Consistent marginals for the spin-½ XYZ J₁–J₂ chain with a field along z

Each site n ∈ ℤ has a spin Sₙ of length ½ (ħ = 1), and

H = Σₙ [SˣₙSˣₙ₊₁ + 0.5 SʸₙSʸₙ₊₁ + 0.2 SᶻₙSᶻₙ₊₁ − 2 SˣₙSˣₙ₊₂ − SʸₙSʸₙ₊₂ − 0.4 SᶻₙSᶻₙ₊₂ − 0.25 Sᶻₙ].

Bound the ground-state energy per site, e, by requiring a cluster's density matrix to look translation invariant.

Gaps and percentages come from the printed, rounded numbers.

On S₁S₂S₃, sharing each term equally among its copies gives

K = (1/2) (Sˣ₁Sˣ₂ + Sˣ₂Sˣ₃) + (1/4) (Sʸ₁Sʸ₂ + Sʸ₂Sʸ₃) + (1/10) (Sᶻ₁Sᶻ₂ + Sᶻ₂Sᶻ₃) − 2 Sˣ₁Sˣ₃ − Sʸ₁Sʸ₃ − (2/5) Sᶻ₁Sᶻ₃ − (1/12) (Sᶻ₁ + Sᶻ₂ + Sᶻ₃),

whose translates add up to H. The sectors of K begin at −0.781 for even parity of the number of steps down from all spins up and −0.8435 for odd. So e ≥ −0.8435 (bounds are verified and rounded outwards). Averaged over translations, the true state has the same reduced density matrix (marginal) on S₁S₂ and S₂S₃, and minimizing ⟨K⟩ under that condition raises the bound to −0.8270. To see what matters, each row below requires one more operator to have the same mean on all its copies in the cluster. Each was picked for its gain and simplicity, from up to 13 tried at that step.

operator | copies' means in the previous optimal density matrix | e ≥ | part of the full gain so far
Sᶻₙ | 0.07, 0.27, 0.07 | −0.8270 | 100%

The multipliers of these conditions add terms that cancel between translates. Rounded, they give the certificate

K′ = 0.5 Sˣ₁Sˣ₂ + 0.5 Sˣ₂Sˣ₃ + 0.25 Sʸ₁Sʸ₂ + 0.25 Sʸ₂Sʸ₃ + 0.1 Sᶻ₁Sᶻ₂ + 0.1 Sᶻ₂Sᶻ₃ − 2 Sˣ₁Sˣ₃ − Sʸ₁Sʸ₃ − 0.4 Sᶻ₁Sᶻ₃ − 0.15 Sᶻ₁ + 0.05 Sᶻ₂ − 0.15 Sᶻ₃.

On ↑↑↓, ↑↓↑, ↓↑↑, ↓↓↓ the matrix is [[0.125, 0.1875, −0.75, 0.0625], [0.1875, −0.325, 0.1875, −0.25], [−0.75, 0.1875, 0.125, 0.0625], [0.0625, −0.25, 0.0625, 0.075]]. The sectors of K′ begin at −0.810 for even parity and −0.8274 for odd. So e ≥ −0.8274. The last row's −0.8270 uses the multipliers before rounding, in a separate certificate.

Matrix-product states of bond dimension χ give e ≤ −0.7674 (χ = 2) and −0.7688 (χ = 4 to 32). The best product state found has −0.7556, so the correlation energy is about 0.0132. The table's three lower bounds impose no condition, equal means for the terms of H, and equal marginals. The gap from the third to −0.7688 is given relative to the correlation energy.

cluster | states | no condition | terms of H | marginals | gap | time
S₁S₂S₃ | 8 | −0.8435 | −0.827 | −0.8270 | 441% | 0.4 s
S₁…S₄ | 16 | −0.813 | −0.812 | −0.812 | 327% | 0.03 s
S₁…S₅ | 32 | −0.786 | −0.7778 | −0.7778 | 68% | 0.04 s
S₁…S₆ | 64 | −0.7774 | −0.7724 | −0.7722 | 26% | 0.07 s
S₁…S₇ | 128 | −0.7758 | −0.7706 | −0.7706 | 14% | 0.5 s

Hence −0.7706 ≤ e ≤ −0.7688. The lower bound comes from the marginals on S₁…S₇, by a separate certificate that is not printed. On S₁…S₇, operators outside H add nothing to the digits of −0.7706.

uncertified mean | optimum on 3 spins | on 7 | trial state
SˣₙSˣₙ₊₁ | −0.223 | −0.241 | −0.243
SʸₙSʸₙ₊₁ | −0.092 | −0.028 | −0.024
SᶻₙSᶻₙ₊₁ | −0.065 | −0.020 | −0.018
SˣₙSˣₙ₊₂ | 0.223 | 0.241 | 0.243
SʸₙSʸₙ₊₂ | 0.092 | 0.027 | 0.021
SᶻₙSᶻₙ₊₂ | −0.065 | −0.020 | −0.017
Sᶻₙ | 0.130 | 0.044 | 0.042

The optimum has entropy under 0.01 bits on S₁S₂S₃ but 0.95 on S₁S₂, a drop that no translation-invariant state can have. On S₁…S₇ the drop is 0.99 bits.

With coefficient g on O = Sᶻₙ, equal marginals within S₁…S₆ and freshly optimized trial states with χ ≤ 16 give:

g | e ≥ | e ≤ | product state | gap | ⟨O⟩ at the optimum | in the trial state
−0.125 | −0.7694 | −0.7649 | −0.7514 | 33% | 0.015 | 0.021
−0.25 | −0.7722 | −0.7688 | −0.7556 | 26% | 0.031 | 0.042
−0.375 | −0.7774 | −0.7753 | −0.7626 | 17% | 0.057 | 0.062
−0.5 | −0.7876 | −0.7844 | −0.7723 | 26% | 0.095 | 0.083
−0.75 | −0.8158 | −0.8105 | −0.8002 | 51% | 0.128 | 0.126